Barta's bound for the XXZ model on a 16-site fragment of the honeycomb lattice

For 16 spins 1/2, H = Σ (SᵢˣSⱼˣ + SᵢʸSⱼʸ + 0.5 SᵢᶻSⱼᶻ) over 17 bonds: 1–4, 2–5, 3–4, 3–6, 4–7, 5–6, 6–8, 7–9, 8–9, 8–11, 9–12, 10–11, 10–13, 11–14, 12–15, 14–15, 15–16. Bound the lowest energy E with total Sᶻ = 0, and the step from E to the lowest energy with Sᶻ = 1.

Bounds are rounded outwards (lower ones down, upper ones up) unless marked “about”. Errors and the step's range come from the printed bounds.

Rotating the sublattice {2,4,6,9,11,13,15} by π about z (Marshall) makes every exchange element −1/2, so E ≥ min Hψ/ψ for any ψ > 0 on the 12,870 configurations with 8 spins down. If a counts antiparallel bonds, ψ = 1 has Hψ/ψ = 2.125 − 0.75a. As a is at most 16 and averages 17×2×8×8/(16×15) = 136/15, −9.875 ≤ E ≤ −4.675.

Take ψ = tᵃ with t = 1.23. Exchanging an antiparallel bond's spins adds −½t^(the change in a) to the diagonal energy. The worst configuration at each a:
a | configurations | down spins of the worst | Hψ/ψ
16 | 4 | {1,3,5,7,8,10,12,14} | −1.875 − ½(4t⁻¹ + t⁻² + 8t⁻³ + 3t⁻⁴) ≥ −6.637
15 | 32 | {1,3,5,7,8,11,13,15} | −1.625 − ½(1 + 6t⁻¹ + 3t⁻² + 5t⁻³) ≥ −6.899
14 | 110 | {2,4,6,7,11,12,13,15} | −1.375 − ½(2t + 2 + 4t⁻¹ + 2t⁻² + 4t⁻³) ≥ −6.967
13 | 360 | {2,4,6,7,10,11,12,15} | −1.125 − ½(3t + 3 + 4t⁻¹ + t⁻² + 2t⁻³) ≥ −6.964
12 | 944 | {1,5,6,7,10,11,12,15} | −0.875 − ½(4t + 4 + 4t⁻¹) ≥ −6.962
11 | 1660 | {1,5,6,7,8,13,14,15} | −0.625 − ½(t³ + 4t + 4 + 2t⁻¹) ≥ −6.829
10 | 2240 | {2,3,4,7,10,11,12,15} | −0.375 − ½(t³ + 2t² + 4t + 1 + 2t⁻¹) ≥ −6.592
9 | 2472 | {2,3,4,7,10,11,12,14} | −0.125 − ½(t⁴ + t³ + t² + 4t + 2t⁻¹) ≥ −6.230
8 | 2194 | {1,5,6,8,9,12,13,15} | 0.125 − ½(t⁴ + 2t³ + t² + 3t + 1) ≥ −5.982
7 | 1568 | {1,5,6,8…12} | 0.375 − ½(4t³ + t² + 2t) ≥ −5.334
6 | 834 | {1,2,4,7,8,9,11,14} | 0.625 − ½(t⁴ + 4t³ + t) ≥ −4.857
5 | 368 | {3,6,8…13} | 0.875 − ½(5t³) ≥ −3.778
4 | 64 | {1,3,4,6,8,10,11,13} | 1.125 − ½(t⁴ + 3t³) ≥ −2.811
3 | 20 | {1,3,4,6,7,8,9,12} | 1.375 − ½(t⁴ + 2t³) ≥ −1.631
So E ≥ −6.967. Raising t worsens the row a = 12, and lowering it a = 14. Numerically, those values of a hold 24% and 13% of the true state's weight.

For comparison, a star of d bonds with Sᶻ = m has its lowest level at −Δ/4 − ½√((d+1)²/4 + (Δ² − 1)m²) if |m| ≤ (d − 1)/2, where Δ = 0.5 is the zz coupling. Its polarized states, at Δd/4, lie higher. H is the sum of the stars of 1 and 3 bonds around {2,4,6,9,11,13,15}, with the minima −0.125 − 2/4 and −0.125 − 4/4, so E ≥ −2×0.625 − 5×1.125 = −6.875.

The eigenvector certifies −6.06672 ≤ E ≤ −6.06671. Barta's and Rayleigh's bounds, each optimized, with parameters counted after symmetry and errors relative to that upper end:
  tᵃ (1 parameter): −6.962 (15%) and −5.760 (5.1%)
  a factor per bond (9 parameters): −6.647 (9.6%) and −5.933 (2.2%)
  + pairs at distance 2 (22 parameters, 0.3 s): −6.374 (5.1%) and −6.021 (0.75%)
  + all pairs (55 parameters, 1 s): −6.223 (2.6%) and −6.0581 (0.14%)
Rayleigh's best t is about 1.418, and at its unrounded value Barta's bound is about −8.4.

With 7 spins down, such functions give [−6.173, −5.955]. So by them alone the step lies between −6.173 + 6.0581 = −0.1149 and −5.955 + 6.223 = 0.268, which doesn't even show its sign. That sector's eigenvector certifies [−5.97484, −5.97483], and the two eigenvectors narrow the difference to [0.09187, 0.09189].